Critical couplings of the well e^(−r) + 2e^(−3r), from Birman–Schwinger traces

In the continuum in three dimensions, H = −∇² − g v(r) (ħ = 1, mass ½), with v(r) = e^(−r) + 2e^(−3r). Bound states with ℓ = 0 appear at couplings g₁ < g₂ < …. Bound the first two from the sums Tₙ = Σⱼ gⱼ⁻ⁿ, then repeat for v multiplied by e^(−r) and for v multiplied by r.

Bounds are rounded outwards (lower ones down, upper ones up). Percentages come from the printed numbers.

At zero energy the reduced radial function obeys f″ = −g v f. Starting from f(∞) = 1, it is regular when the Jost function D(g) = f(0) vanishes. In f = Σ(−g)ⁿfₙ, with f₀ = 1, each fₙ₊₁ is v fₙ integrated twice from infinity. With D = Σ(−g)ⁿdₙ:

v f₀ = e^(−r) + 2e^(−3r)
f₁ = e^(−r) + 2e^(−3r)/9
d₁ = 1 + 2/9 = 11/9 ≈ 1.222222
v f₁ = e^(−2r) + 20e^(−4r)/9 + 4e^(−6r)/9
f₂ = e^(−2r)/4 + 5e^(−4r)/36 + e^(−6r)/81
d₂ = 1/4 + 5/36 + 1/81 = 65/162 ≈ 0.4012346
v f₂ = e^(−3r)/4 + 23e^(−5r)/36 + 47e^(−7r)/162 + 2e^(−9r)/81
f₃ = e^(−3r)/36 + 23e^(−5r)/900 + 47e^(−7r)/7938 + 2e^(−9r)/6561
d₃ = 1/36 + 23/900 + 47/7938 + 2/6561 = 957379/16074450 ≈ 0.05955905
v f₃ = e^(−4r)/36 + 73e^(−6r)/900 + 5659e^(−8r)/99225 + 3905e^(−10r)/321489 + 4e^(−12r)/6561
f₄ = e^(−4r)/576 + 73e^(−6r)/32400 + 5659e^(−8r)/6350400 + 781e^(−10r)/6429780 + e^(−12r)/236196
d₄ = 1/576 + 73/32400 + 5659/6350400 + 781/6429780 + 1/236196 = 1448443/289340100 ≈ 0.005006022
d₅ ≈ 0.0002701541, d₆ ≈ 0.00001014255

Decimals are shown rounded, and later steps use unrounded values. D is the determinant Π(1 − g/gⱼ) of a positive kernel, so T₁ = d₁, T₂ = d₁T₁ − 2d₂, and so on by Newton's identities:

T₂ = 121/81 − 65/81 = 56/81 ≈ 0.6913580
T₃ = 616/729 − 715/1458 + 957379/5358150 = 1428677/2679075 ≈ 0.5332725
T₄ = 15715447/24111675 − 1820/6561 + 10531169/144670050 − 1448443/72335025 = 588533/1377810 ≈ 0.4271511
T₅ ≈ 0.3445151, T₆ ≈ 0.2782558

Positivity means Tₙ^(−1/n) < g₁ < Tₙ₋₁/Tₙ. By Bonferroni's inequalities, the first zero of D cut off at order n is a lower bound for odd n and an upper one for even n. A validated node count gives 1.23765643 < g₁ < 1.23765644, and brackets give each printed bound's relative error, from the middle of that interval.

n | Tₙ^(−1/n) | Tₙ₋₁/Tₙ | zero at order n
1 | 0.81 (35%) | none | 0.81 (35%)
2 | 1.202 (2.9%) | 1.77 (43%) | none
3 | 1.2331 (0.37%) | 1.297 (4.8%) | 1.215 (1.8%)
4 | 1.23695 (0.057%) | 1.249 (0.92%) | 1.2393 (0.13%)
5 | 1.23753 (0.010%) | 1.2399 (0.18%) | 1.237581 (0.0061%)
6 | 1.237635 (0.0017%) | 1.23813 (0.038%) | 1.2376591 (0.00022%)

Four traces also define a 2×2 Ritz problem, (T₁ − gT₂)(T₃ − gT₄) = (T₂ − gT₃)², or g² − 14.02786g + 15.89441 = 0. Its roots G₁ ≈ 1.24325 and G₂ ≈ 12.785 give g₁ ≤ 1.2433, 2.0 times closer than T₃/T₄, and g₂ ≤ 12.79. Taking G₂⁻⁴ ≈ 0.0000374 out of T₄ raises that trace's bound from 1.236957 to g₁ ≥ 1.236984, which removes 3.9% of its error. Taking G₁⁻² ≈ 0.64697 out of T₂ gives g₂ ≥ 4.74, which is 17% below the node count's g₂ ≈ 5.7183.

For v multiplied by e^(−r):
v f₀ = e^(−2r) + 2e^(−4r)
f₁ = e^(−2r)/4 + e^(−4r)/8
d₁ = 1/4 + 1/8 = 3/8 = 0.375
v f₁ = e^(−4r)/4 + 5e^(−6r)/8 + e^(−8r)/4
f₂ = e^(−4r)/64 + 5e^(−6r)/288 + e^(−8r)/256
d₂ = 1/64 + 5/288 + 1/256 = 85/2304 ≈ 0.03689236
v f₂ = e^(−6r)/64 + 7e^(−8r)/144 + 89e^(−10r)/2304 + e^(−12r)/128
f₃ = e^(−6r)/2304 + 7e^(−8r)/9216 + 89e^(−10r)/230400 + e^(−12r)/18432
d₃ = 1/2304 + 7/9216 + 89/230400 + 1/18432 = 251/153600 ≈ 0.001634115
v f₃ = e^(−8r)/2304 + 5e^(−10r)/3072 + 439e^(−12r)/230400 + 127e^(−14r)/153600 + e^(−16r)/9216
f₄ = e^(−8r)/147456 + e^(−10r)/61440 + 439e^(−12r)/33177600 + 127e^(−14r)/30105600 + e^(−16r)/2359296
d₄ = 1/147456 + 1/61440 + 439/33177600 + 127/30105600 + 1/2359296 ≈ 0.00004093188
T₂ = 9/64 − 85/1152 = 77/1152 ≈ 0.06684028
T₃ = 77/3072 − 85/6144 + 251/51200 = 413/25600 ≈ 0.01613281
T₄ = 1239/204800 − 6545/2654208 + 251/409600 − 1064689/6502809600 ≈ 0.004032974
Then g² − 46.68395g + 170.1730 = 0, so 3.9682 ≤ g₁ ≤ 3.986 and, from T₂, 16.0 ≤ g₂ ≤ 42.7.

For v multiplied by r:
v f₀ = r e^(−r) + 2r e^(−3r)
f₁ = (2 + r)e^(−r) + (4/27 + 2r/9)e^(−3r)
d₁ = 2 + 4/27 = 58/27 ≈ 2.148148
v f₁ = (2r + r²)e^(−2r) + (112r/27 + 20r²/9)e^(−4r) + (8r/27 + 4r²/9)e^(−6r)
f₂ = (7/8 + r + r²/4)e^(−2r) + (157/864 + 43r/108 + 5r²/36)e^(−4r) + (7/1458 + 4r/243 + r²/81)e^(−6r)
d₂ = 7/8 + 157/864 + 7/1458 = 24763/23328 ≈ 1.061514
d₃ ≈ 0.2270755, d₄ ≈ 0.02696404
T₂ = 3364/729 − 24763/11664 = 3229/1296 ≈ 2.491512
T₃ = 93641/17496 − 718127/314928 + 304233281317697/446596444350000 ≈ 3.753075
T₄ ≈ 8.0621602 − 2.6447754 + 0.4877917 − 0.1078562 ≈ 5.797320
Then g² − 8.653951g + 5.172633 = 0, so 0.64446 ≤ g₁ ≤ 0.6460 and, from T₂, 3.24 ≤ g₂ ≤ 8.01.

In these two cases node counts give g₁ ≈ 3.9700 and 0.64459, and g₂ ≈ 19.284 and 3.8189, so g₂/g₁ goes from 4.62 to 4.86 and 5.92. Bargmann's 1/T₁ now falls short of g₁ by 33% and 28%, and T₂^(−1/2) by 2.6% and 1.7%.